He⁺ in a harmonic well and in an electric field of 0.3, m = 1: a lower bound from the local energy, built term by term

An electron moves at distance r from a nucleus of charge 2 fixed at the origin. A harmonic trap centred on the origin has frequency 0.6 along z and 0 across. An electric field of 0.3 is parallel to z. E is the lowest level with angular momentum 1 about the z axis. In atomic units
  H = −∇²/2 + V, with V = −2/r + 3z/10 + 9z²/50.
A large variational calculation gives E ≈ −0.420981 (computed). The task is to prove a lower bound without a basis set.

The configurations are |z| ≤ r. The lowest state is unique and has no nodes beyond those that its symmetry forces, so it is χ times a function of r and z, where χ = x + iy. As ∇²χ = 0, ∇²(χf) = χΔf, where Δf = ∇²f + 2∇χ·∇f/χ. Then
  |∇r|² = 1, |∇z|² = 1, ∇r·∇z = z/r, Δr = 4/r, Δz = 0.

The local energy of φ = χ exp(−S) is
  W = Hφ/φ = V + ΔS/2 − |∇S|²/2.
For any state ψ of this form, integration by parts gives ⟨ψ|H − W|ψ⟩ = ∫|∇ψ − ψ∇φ/φ|²/2 ≥ 0, so E ≥ inf W (Barta's inequality). Here S must be finite inside the region. It may have cusps, but no kink across a surface, which would add a delta function to W. W is concave in the coefficients of S, so optimizing them is a convex problem with one constraint for each configuration, and only a few constraints are active. Adding a multiple of f to S changes W at the rate Δf/2 − ∇S·∇f. It can raise the best bound by at most its coefficient times the sum of these rates, weighted by the active constraints' Lagrange multipliers. Limits are for ε → 0⁺. Where W diverges, the constraint is that its leading coefficient is not negative, and the rates are those of that coefficient. The rates use the printed coefficients. Multipliers and optimized values are only computed. The multipliers add up to 1, apart from those where W diverges, and negligible ones are left out. “Proved” means that W ≥ the bound, with its denominators cleared, was verified rigorously for all configurations by Bernstein subdivision. Proved bounds are rounded down, and the gaps and their percentages come from the bounds and E as printed.

Start with S = αr + βz, for which
  W = 2(α − 1)/r − α²/2 − β²/2 − αβz/r + 3z/10 + 9z²/50.
With β = 0 and α = 1, E ≥ −0.63 is proved, which leaves a gap of 0.21 to the computed E.
At the optimum, the active constraints are:
  (1) r = 1/ε + 1, z = −1 (far away, at 90° to +z): W → −α²/2 − β²/2 − 3/25, multiplier 1
  (2) r = ε, z = 0 (at the origin, at 90° to +z): εW → 2α − 2, multiplier 0.5
Constraint (1) lies on r = 1/ε + ℓ, z = −ℓ for some ℓ, where
  W → −α²/2 − β²/2 − 3ℓ/10 + 9ℓ²/50.

Each new term comes from a scan of simple ones, with constants sized from the variational wave function. Every candidate in turn is added, with all the coefficients roughly optimized, and one is picked by how much of the gap it closes, with a penalty for a long Δf. The other candidates shown are sampled afterwards, favouring those that gain, but leaving out any that beat it or nearly tie. Pairs of the candidates shown are tried too, though some may be skipped. A pair is kept only if it looks clearly better than those tried that include the term picked and have no tiny coefficient. The search also tries dropping a term that it added earlier, or changing any constant in it. These tries are reported only when they are adopted.

Round 1. About 45 candidates are tried for a term γf, including these:
  f = z²/(5 + r²), Δf = 2/(5 + r²) − 18z²/(5 + r²)² + 8r²z²/(5 + r²)³.
  f = 1/(3 + r − z), Δf = −12/(r(3 + r − z)³).
  f = z²/(20 + r²), Δf = 2/(20 + r²) − 18z²/(20 + r²)² + 8r²z²/(20 + r²)³.
  f = r²/(1 + r), Δf = 10/(1 + r) − 8r/(1 + r)² + 2r²/(1 + r)³.
  f = z², Δf = 2.
  f = z/(1 + r)², Δf = 6z/(1 + r)⁴ − 12z/(r(1 + r)³).
  f = ln(1 + r − z), Δf = 4/(r(1 + r − z)) − 2/(1 + r − z)² + 2z/(r(1 + r − z)²).
With all the coefficients optimized again:
  f | rates at (1), (2) | weighted sum | best γ | bound
  z²/(5 + r²) | 0, 0 | 0 | no gain (meaning under about 1% of what is left to gain)
  1/(3 + r − z) | 0, −0.22 | −0.11 | −0.60 | −0.588
  z²/(20 + r²) | 0, 0 | 0 | no gain
  r²/(1 + r) | −1, 0 | −1 | −0.15 | −0.584
  z² | 1, 0 | 1 | 0.11 | −0.537
  z/(1 + r)² | 0, 0 | 0 | no gain
  ln(1 + r − z) | 0, 2 | 1 | 0.087 | −0.588
Keep z², so that S = αr + βz + γz².
With γ = 0.1, β = 0.21 and α = 1.012, E ≥ −0.54 is proved, which leaves a gap of 0.12.
At the optimum, the active constraints are:
  (1) r = 1/ε + 0.8, z = −0.8 (far away, at 90° to +z): W → −α²/2 − β²/2 + 8βγ/5 − 32γ²/25 + γ − 78/625, multiplier 0.58
  (2) r = 1.54, z = −1.54 (along −z): multiplier 0.24
  (3) r = 0.46, z = 0.46 (along +z): multiplier 0.18
Constraint (2) lies on r = ℓ, z = −ℓ for some ℓ, where
  W = 2(α − 1)/ℓ + γ − 3ℓ/10 + 9ℓ²/50 − (α − β + 2γℓ)²/2.

Round 2. About 45 candidates are tried for a term δf, including these:
  f = z²/(2 + r)², Δf = 2/(2 + r)² − 16z²/(r(2 + r)³) + 6z²/(2 + r)⁴.
  f = ln(2 + r + z), Δf = 4/(r(2 + r + z)) − 2/(2 + r + z)² − 2z/(r(2 + r + z)²).
  f = r² − z², Δf = 8. It makes ε²W → −2δ² at r = 1/ε, z = 0, so δ = 0.
  f = z²/(2 + r²), Δf = 2/(2 + r²) − 18z²/(2 + r²)² + 8r²z²/(2 + r²)³.
  f = ln(1 + r − z).
  f = rz, Δf = 6z/r. It makes ε²W → −δ²/2 at r = 1/ε, z = 0, so δ = 0.
With all the coefficients optimized again:
  f | rates at (1), (2), (3) | weighted sum | best δ | bound
  z²/(2 + r)² | 0, −0.31, −0.23 | −0.12 | −1.0 | −0.475
  ln(2 + r + z) | 0, 0.65, 0.35 | 0.22 | 0.087 | −0.524
  z²/(2 + r²) | 0, −0.98, −0.41 | −0.31 | −0.44 | −0.486
  ln(1 + r − z) | 0, −0.35, 4.3 | 0.69 | 0.26 | −0.468
Keep ln(1 + r − z), so that S = αr + βz + γz² + δ ln(1 + r − z).
With δ = 0.26, γ = 0.14, β = 0.454 and α = 0.935, E ≥ −0.47 is proved, which leaves a gap of 0.049.
At the optimum, the active constraints are:
  (1) r = 3.16, z = −0.54 (at 100° to +z): multiplier 0.52
  (2) r = 1.4, z = −1.4 (along −z): multiplier 0.27
  (3) r = 1.28, z = 0.68 (at 58° to +z): multiplier 0.21

Round 3. About 45 candidates are tried for a term ηf, including these:
  f = z²/(20 + r²).
  f = z²/r, Δf = 2/r − 6z²/r³.
  f = z²/(5 + r)², Δf = 2/(5 + r)² − 16z²/(r(5 + r)³) + 6z²/(5 + r)⁴.
  f = z³/r, Δf = 6z/r − 8z³/r³.
With all the coefficients optimized again:
  f | rates at (1), (2), (3) | weighted sum | best η | bound
  z²/(20 + r²) | 0.036, −0.11, −0.026 | −0.016 | −2.2 | −0.444
  z²/r | 0.34, −2.4, −0.63 | −0.60 | −0.072 | −0.451
  z²/(5 + r)² | 0.016, −0.069, −0.017 | −0.014 | −3.3 | −0.447
  z³/r | −0.53, 3.8, 0.10 | 0.77 | 0.0065 | −0.465
Keep z²/(20 + r²), so that S = αr + βz + γz² + δ ln(1 + r − z) + ηz²/(20 + r²).
With η = −2.2, δ = 0.24, γ = 0.242, β = 0.43 and α = 0.934, E ≥ −0.445 is proved, which leaves a gap of 0.024.
At the optimum, the active constraints are:
  (1) r = 2.24, z = −0.81 (at 111° to +z): multiplier 0.67
  (2) r = 1.32, z = 0.57 (at 64° to +z): multiplier 0.27
  (3) r = 1.7, z = −1.7 (along −z): multiplier 0.05
  (4) r = 4.3, z = −4.3 (along −z): multiplier 0.01

Round 4. About 40 candidates are tried for a term ζf, including these:
  f = z³/(5 + r), Δf = 6z/(5 + r) − 10z³/(r(5 + r)²) + 2z³/(5 + r)³.
  f = z³/(1 + r)³, Δf = 6z/(1 + r)³ − 30z³/(r(1 + r)⁴) + 12z³/(1 + r)⁵.
  f = z²/r.
  f = 1/(5 + r + z), Δf = −20/(r(5 + r + z)³).
  f = ln(1 + r), Δf = 4/(r(1 + r)) − 1/(1 + r)².
  f = z³/(5 + r)², Δf = 6z/(5 + r)² − 20z³/(r(5 + r)³) + 6z³/(5 + r)⁴.
One more from the sample is left out, because its weighted sum of rates is unreliable.
With all the coefficients optimized again:
  f | rates at (1), (2), (3), (4) | weighted sum | best ζ | bound
  z³/(5 + r) | −0.258, 0.118, 0.907, 11.6 | 0.020 | no gain
  z³/(1 + r)³ | −0.048, 0.034, 0.54, 0.32 | 0.0072 | no gain
  z²/r | 0.22, −0.22, −2.3, −2.8 | −0.055 | −0.0096 | −0.4441
  1/(5 + r + z) | 0.00057, 0.023, −0.047, −0.019 | 0.0041 | 1.6 | −0.4408
  ln(1 + r) | −0.068, 0.012, −0.059, −0.38 | −0.049 | −0.25 | −0.4347
  z³/(5 + r)² | −0.0343, 0.0171, 0.160, 1.10 | 0.00064 | no gain
Keep ln(1 + r), so that S = αr + βz + γz² + δ ln(1 + r − z) + ηz²/(20 + r²) + ζ ln(1 + r).
With ζ = −0.25, η = −2, δ = 0.32, γ = 0.24, β = 0.471 and α = 0.997, E ≥ −0.435 is proved, which leaves a gap of 0.014.
At the optimum, the active constraints are:
  (1) r = 3.1, z = −0.8 (at 105° to +z): multiplier 0.53
  (2) r = 1.44, z = 0.47 (at 71° to +z): multiplier 0.31
  (3) r = 1.22, z = −1.22 (along −z): multiplier 0.11
  (4) r = 0.5, z = −0.5 (along −z): multiplier 0.03
  (5) r = 4, z = −4 (along −z): multiplier 0.02

Round 5. About 30 candidates are tried for a term κf, including these:
  f = z³/(1 + r)³.
  f = ln(0.5 + r + z), Δf = 4/(r(0.5 + r + z)) − 2/(0.5 + r + z)² − 2z/(r(0.5 + r + z)²).
  f = rz. It makes ε²W → −κ²/2 at r = 1/ε, z = 0, so κ = 0.
  f = z/(1 + r)².
  f = z²/r.
  f = 1/(0.5 + r + z), Δf = −16/(r(1 + 2r + 2z)³).
With all the coefficients optimized again:
  f | rates at (1), (2), (3), (4), (5) | weighted sum | best κ | bound
  z³/(1 + r)³ | −0.030, 0.048, 0.56, 0.32, 0.34 | 0.077 | 0.040 | −0.4329
  ln(0.5 + r + z) | −0.17, −0.48, 3.3, 8, 1 | 0.38 | 0.035 | −0.4302
  z/(1 + r)² | −0.00091, −0.15, 0.38, 1.6, −0.024 | 0.042 | 0.12 | −0.4324
  z²/r | 0.26, 0.082, −2.6, −4.8, −2.7 | −0.32 | −0.012 | −0.4325
  1/(0.5 + r + z) | 0.093, 0.29, −6.6, −16, −2 | −1.1 | −0.019 | −0.4299
Keep 1/(0.5 + r + z), so that S = αr + βz + γz² + δ ln(1 + r − z) + ηz²/(20 + r²) + ζ ln(1 + r) + κ/(0.5 + r + z).
With κ = −0.02, ζ = −0.4, η = −1.7, δ = 0.41, γ = 0.238, β = 0.5014 and α = 1.018, E ≥ −0.4303 is proved, which leaves a gap of 0.0093.
At the optimum, the active constraints are:
  (1) r = 3.18, z = −0.86 (at 106° to +z): multiplier 0.42
  (2) r = 1.62, z = 0.47 (at 73° to +z): multiplier 0.32
  (3) r = 2.16, z = −1.59 (at 137° to +z): multiplier 0.13
  (4) r = 0.79, z = −0.34 (at 115° to +z): multiplier 0.11
  (5) r = 3.67, z = −3.5 (at 162° to +z): multiplier 0.02

Round 6. About 30 candidates are tried for a term νf, including these:
  f = 1/(1 + r − z), Δf = −4/(r(1 + r − z)³).
  f = z/(1 + r)².
  f = z/(5 + r)², Δf = 6z/(5 + r)⁴ − 12z/(r(5 + r)³).
  f = 1/(10 + r − z), Δf = −40/(r(10 + r − z)³).
With all the coefficients optimized again:
  f | rates at (1), (2), (3), (4), (5) | weighted sum | best ν | bound
  1/(1 + r − z) | 0.040, −0.033, 0.078, −0.015, 0.057 | 0.016 | 0.18 | −0.4278
  z/(1 + r)² | −0.0000378, −0.117, 0.0671, 0.308, −0.0110 | 0.0049 | 0.042 | −0.4298
  z/(5 + r)² | 0.0017, −0.019, 0.017, 0.015, 0.012 | −0.0013 | −1.5 | −0.4291
  1/(10 + r − z) | 0.00356, −0.00551, 0.00682, −0.00930, 0.0120 | −0.00016 | −8.4 | −0.4289
Keep 1/(1 + r − z), so that S = αr + βz + γz² + δ ln(1 + r − z) + ηz²/(20 + r²) + ζ ln(1 + r) + κ/(0.5 + r + z) + ν/(1 + r − z).
With ν = 0.18, κ = −0.02, ζ = −0.41, η = −1.79, δ = 0.53, γ = 0.2428, β = 0.5255 and α = 0.997, E ≥ −0.4281 is proved, which leaves a gap of 0.0071.

In all, S = 0.997r + 0.5255z + 0.2428z² + 0.53 ln(1 + r − z) − 1.79z²/(20 + r²) − 0.41 ln(1 + r) − 0.02/(0.5 + r + z) + 0.18/(1 + r − z)
gives E ≥ −0.4281. The gap is 3.4% of the first one. Optimized, all the terms give −0.4278, and leaving out one that was added earlier would give:
  without z²: −0.519
  without ln(1 + r − z): −0.443
  without z²/(20 + r²): −0.454
  without ln(1 + r): −0.444
  without 1/(0.5 + r + z): −0.4338